Sturmian bounds for Li₂H₇¹²⁺ as a piece of the honeycomb lattice

Nuclei 1–9, of charges 1, 1, 1, 3, 3, 1, 1, 1, 1, are fixed in the xy plane at (0,0), (0,6), (2,0), (2,2), (2,4), (2,6), (3,1), (3,3) and (3,5), with x in units of 0.25 and y in units of 0.25√3. An electron in ℝ³, at distances r₁, …, r₉ from them, has H = −½Δ − 1/r₁ − 1/r₂ − 1/r₃ − 3/r₄ − 3/r₅ − 1/r₆ − 1/r₇ − 1/r₈ − 1/r₉ in atomic units. We enclose its ground energy E.

Bounds are rounded outwards (lower ones down, upper ones up), and the ratios Mv/v up for E's lower bound and down for its upper one. Gaps and percentages of −E come from the printed bounds.

The point group C₂v makes the sites within {1,2}, {3,6}, {4,5} and {7,9} equivalent. The table gives the distances Rᵢⱼ, the potential of the other charges Zⱼ, and ⟨H⟩ (rounded up) in each nucleus's own 1s orbital. Distances, overlaps and matrices are shown rounded, but used unrounded.
site | to 1,2 | to 3,6 | to 4,5 | to 7,9 | to 8 | Σ Zⱼ/Rᵢⱼ | 1s energy
1 | 2.60 | 0.5, 2.65 | 1, 1.80 | 0.866, 2.29 | 1.5 | 9.68 | −7.64
3 | 0.5, 2.65 | 2.60 | 0.866, 1.73 | 0.5, 2.18 | 1.32 | 11.2 | −8.01
4 | 1, 1.80 | 0.866, 1.73 | 0.866 | 0.5, 1.32 | 0.5 | 11.5 | −15.4
7 | 0.866, 2.29 | 0.5, 2.18 | 0.5, 1.32 | 1.73 | 0.866 | 14.0 | −8.91
8 | 1.5 (×2) | 1.32 (×2) | 0.5 (×2) | 0.866 (×2) | – | 17.2 | −9.85
Site 4 gives E ≤ −15.4, and merging all 13 units of charge gives E ≥ −84.5.

In the inner product of −½Δ + k²/2, k/rᵢ = Σₙ Pᵢₙ/n, where Pᵢₙ projects on the n² Sturmians of shell n about site i (hydrogen orbitals, all with exponent k). So H ≥ −k²/2 exactly when K = Σ ZᵢPᵢₙ/n is at most k (Birman–Schwinger). Past shell N, replacing 1/n by 1/(N+1) raises K and gives a lower bound on E, while replacing it by 0 gives an upper bound. As Σₙ Pᵢₙ = 1, either leaves a finite matrix.

For N = 1, K ≤ 6.5 + ½Σ ZᵢPᵢ₁, and that sum's nonzero eigenvalues are those of Mᵢⱼ = S(Rᵢⱼ)Zⱼ, with the overlap S(R) = (1+kR)e^(−kR). For a positive v, the top one lies between the least and greatest (Mv)ᵢ/vᵢ (Collatz–Wielandt). At k = 8.1, S(0.5) = 0.088, S(0.866) = 0.0072, S(1) = 0.0028 and the rest are under 0.0005. Here are M, with its columns summed over equivalent sites, and a v:
M | 1,2 | 3,6 | 4,5 | 7,9 | 8 | v | Mv/v
1 | 1.000 | 0.088 | 0.008 | 0.007 | <0.001 | 1 | 1.112
3 | 0.088 | 1.000 | 0.022 | 0.088 | <0.001 | 1 | 1.220
4 | 0.003 | 0.007 | 3.022 | 0.088 | 0.088 | 2 | 3.115
7 | 0.007 | 0.088 | 0.265 | 1.000 | 0.007 | 1 | 1.632
8 | <0.001 | 0.001 | 0.528 | 0.014 | 1 | 1 | 2.071
So K ≤ 6.5 + 3.115/2 ≤ 8.1, and E ≥ −32.805.
For the upper bound, K ≥ Σ ZᵢPᵢ₁. At k = 4, S(0.5) = 0.406, S(0.866) = 0.140, S(1) = 0.092, S(1.32) = 0.032, S(1.5) = 0.017, S(1.73) = 0.0078, S(1.80) = 0.0061, S(2.18) = 0.0016, S(2.29) = 0.0011 and the rest are under 0.0005. Here are M, with its columns summed over equivalent sites, and a v:
M | 1,2 | 3,6 | 4,5 | 7,9 | 8 | v | Mv/v
1 | 1.000 | 0.406 | 0.293 | 0.141 | 0.017 | 0 | –
3 | 0.406 | 1.000 | 0.442 | 0.408 | 0.032 | 1 | 5.036
4 | 0.098 | 0.147 | 3.419 | 0.438 | 0.406 | 6 | 4.000
7 | 0.141 | 0.408 | 1.313 | 1.008 | 0.140 | 3 | 4.002
8 | 0.035 | 0.063 | 2.436 | 0.279 | 1 | 5 | 4.103
So K reaches 4.000 ≥ 4, and E ≤ −8.

More shells, with k tuned, give these bounds in interval arithmetic. Only functions invariant under C₂v are needed, as the ground state is positive.
N | functions | tail 13/(N+1) | lower | upper | gap/(−E) | time
1 | 5 | 13/2 | −32.3 | −8.1 | 146% | 50 ms
2 | 19 | 13/3 | −21.5 | −11.0 | 63% | 30 ms
3 | 47 | 13/4 | −18.4 | −13.2 | 31% | 40 ms
4 | 93 | 13/5 | −17.4 | −14.7 | 16% | 50 ms
6 | 258 | 13/7 | −16.81 | −16.10 | 4.3% | 0.1 s
8 | 550 | 13/9 | −16.69 | −16.43 | 1.6% | 0.4 s
12 | 1659 | 1 | −16.635 | −16.564 | 0.43% | 3.6 s
From N = 8 to 12 the gap falls like N^−3.2. The upper bound passes site 4's −15.4 by N = 6. An uncertified Ritz calculation in 441 Gaussians gives −16.610.

A cut only misprices the weight beyond it. Here, uncertified, are the N = 12 trial state's weights ⟨Pᵢₙ⟩ in percent, the Gaussians' ⟨1/rᵢ⟩ = −∂E/∂Zᵢ, and the same derivative of the N = 2 lower bound.
site | n=1 | 2 | 3 | 4 | 5 | 6 | 7 | n>7 | ⟨1/rᵢ⟩ | at N=2
1 | 0.2 | 1.6 | 8.2 | 19.8 | 24.6 | 18.2 | 10.7 | 16.7 | 0.748 | 1.91
3 | 0.5 | 3.8 | 13.3 | 23.1 | 22.1 | 14.7 | 8.7 | 13.8 | 0.835 | 1.92
4 | 38.4 | 24.6 | 18.4 | 10.9 | 3.9 | 1.4 | 0.7 | 1.7 | 2.32 | 3.82
7 | 5.4 | 19.2 | 27.5 | 20.0 | 12.2 | 7.0 | 3.0 | 5.7 | 1.28 | 2.13
8 | 31.4 | 42.7 | 18.4 | 4.6 | 1.0 | 0.5 | 0.3 | 1.1 | 2.28 | 2.63
So ⟨−½Δ⟩ ≈ −16.61 + 2×0.748 + 2×0.835 + 6×2.32 + 2×1.28 + 2.28 ≈ 5.3. Cutting only some sites from 8 shells to 2 drops the lower bound from −16.69 to −17.84 for {1,2} (6.9% of −E), −17.71 for {3,6} (6.2%), −17.40 for {4,5} (4.3%), −17.24 for {7,9} (3.3%) and −16.74 for {8} (0.30%).

Changing the charge of {8}, at N = 8:
charge | E
0.25 | [−15.07, −14.81]
0.5 | [−15.59, −15.33]
0.75 | [−16.13, −15.87]
1 | [−16.69, −16.43]
1.25 | [−17.27, −17.01]
1.5 | [−17.88, −17.61]
E is concave in it, with slope −⟨1/r₈⟩. So the chords from 1 to 0.25 and 1.5 prove 1.8 ≤ ⟨1/r₈⟩ ≤ 2.90.